Moments of a positive wave function for a sextic potential in two dimensions

(a) A particle in two dimensions has H = −∇² + V with V = r⁶/4 + r⁴ − 2r² (ħ²/2m = 1). E₀ is its lowest energy with angular momentum ℓ = 3. Enclose E₀ by the method of Handy and Bessis, with no trial state.
(b) As in (a), with V = r⁶ + 2r⁴ − 2r².
(c) As in (a), with V = 4r⁶ + 4r⁴ − 2r².

Bounds are rounded outwards (lower ones down, upper ones up). Gaps and percentages come from the rounded numbers as printed.

(a) Writing ψ = r³e^(3iθ)f(r) makes f a radial function in 8 dimensions, with ∇²f = f″ + 7f′/r and weight r⁷.

The lowest eigenfunction f is positive, so μₙ = (r²ⁿ e^(−r⁴/8 − r²/2), f) are moments of a positive measure; set μ₀ = 1. Moving H onto the test function gives Eμₙ = (H(r²ⁿ e^(−r⁴/8 − r²/2)), f), which fixes each next moment.

Eμ₀ = 8μ₀ + 2μ₁ gives μ₁ = (E − 8)/2. Now μ₁ ≥ 0, that is E ≥ 8.

Eμ₁ = −16μ₀ + 12μ₁ + 4μ₂ gives μ₂ = (E² − 20E + 128)/8. By Cauchy–Schwarz, μ₀μ₂ − μ₁² ≥ 0, that is 12E − E² ≥ 0. Its real zeros are near 0 and 12.0000. It is negative for E ≥ 12.01, so E₀ < 12.01.

Eμ₂ = −40μ₁ + 16μ₂ + 6μ₃ gives μ₃ = (E³ − 36E² + 608E − 3328)/48. By Cauchy–Schwarz, μ₁μ₃ − μ₂² ≥ 0, that is −E⁴ + 32E³ − 176E² − 1024E + 4096 ≥ 0. Its real zeros are near −5.05, 3.17, 11.3540 and 22.5. It is negative on [8, 11.35], so E₀ > 11.35.

Eμ₃ = −72μ₂ + 20μ₃ + 8μ₄ gives μ₄ = (E⁴ − 56E³ + 1760E² − 24128E + 121856)/384. By Cauchy–Schwarz, μ₂μ₄ − μ₃² ≥ 0, that is −E⁶ + 60E⁵ − 1024E⁴ + 2240E³ + 51968E² − 389120E + 2490368 ≥ 0. Its real zeros are near −8.44, 11.7787, 23.1 and 29.4. It is negative on [11.78, 12.01], so E₀ < 11.78.

So 11.35 ≤ E₀ ≤ 11.78, a gap of 3.5% of the height above the bottom of the well (12.4). Numerically (uncertified) E₀ ≈ 11.605. On the same scale the lower bounds 8.00 and 11.35 miss it by 29% and 2.1%, and the upper bounds 12.01 and 11.78 by 3.3% and 1.4%.

(b) The lowest eigenfunction f is positive, so μₙ = (r²ⁿ e^(−r⁴/4 − r²/2), f) are moments of a positive measure; set μ₀ = 1. Moving H onto the test function gives Eμₙ = (H(r²ⁿ e^(−r⁴/4 − r²/2)), f), which fixes each next moment.

Eμ₀ = 8μ₀ + 7μ₁ gives μ₁ = (E − 8)/7. Now μ₁ ≥ 0, that is E ≥ 8.

Eμ₁ = −16μ₀ + 12μ₁ + 11μ₂ gives μ₂ = (E² − 20E + 208)/77. By Cauchy–Schwarz, μ₀μ₂ − μ₁² ≥ 0, that is −E² + 9E + 188 ≥ 0. Its real zeros are near −9.93 and 18.931. It is negative for E ≥ 19, so E₀ < 19.

Eμ₂ = −40μ₁ + 16μ₂ + 15μ₃ gives μ₃ = (E³ − 36E² + 968E − 6848)/1155. By Cauchy–Schwarz, μ₁μ₃ − μ₂² ≥ 0, that is −E⁴ + 29E³ + 394E² − 8928E − 11584 ≥ 0. Its real zeros are near −18.1, −1.24, 16.033 and 32.3. It is negative on [8, 16], so E₀ > 16.

So 16.0 ≤ E₀ ≤ 19.0, a gap of 17% of the height above the bottom of the well (17.8). Numerically (uncertified) E₀ ≈ 17.39. On the same scale the lower bounds 8.0 and 16.0 miss it by 53% and 7.8%, and the upper by 9.0%.

(c) The lowest eigenfunction f is positive, so μₙ = (r²ⁿ e^(−r⁴/2 − r²/2), f) are moments of a positive measure; set μ₀ = 1. Moving H onto the test function gives Eμₙ = (H(r²ⁿ e^(−r⁴/2 − r²/2)), f), which fixes each next moment.

Eμ₀ = 8μ₀ + 17μ₁ gives μ₁ = (E − 8)/17. Now μ₁ ≥ 0, that is E ≥ 8.

Eμ₁ = −16μ₀ + 12μ₁ + 25μ₂ gives μ₂ = (E² − 20E + 368)/425. By Cauchy–Schwarz, μ₀μ₂ − μ₁² ≥ 0, that is −2E² + 15E + 1164 ≥ 0. Its real zeros are near −20.7 and 28.164. It is negative for E ≥ 28.2, so E₀ < 28.2.

Eμ₂ = −40μ₁ + 16μ₂ + 33μ₃ gives μ₃ = (E³ − 36E² + 1688E − 13888)/14025. By Cauchy–Schwarz, μ₁μ₃ − μ₂² ≥ 0, that is −2E⁴ + 55E³ + 2978E² − 49760E − 422848 ≥ 0. Its real zeros are near −33.5, −6.40, 21.458 and 45.9. It is negative on [8, 21.4], so E₀ > 21.4.

So 21.4 ≤ E₀ ≤ 28.2, a gap of 27% of the height above the bottom of the well (25.1). Numerically (uncertified) E₀ ≈ 24.85. On the same scale the lower bounds 8.0 and 21.4 miss it by 67% and 14%, and the upper by 13%.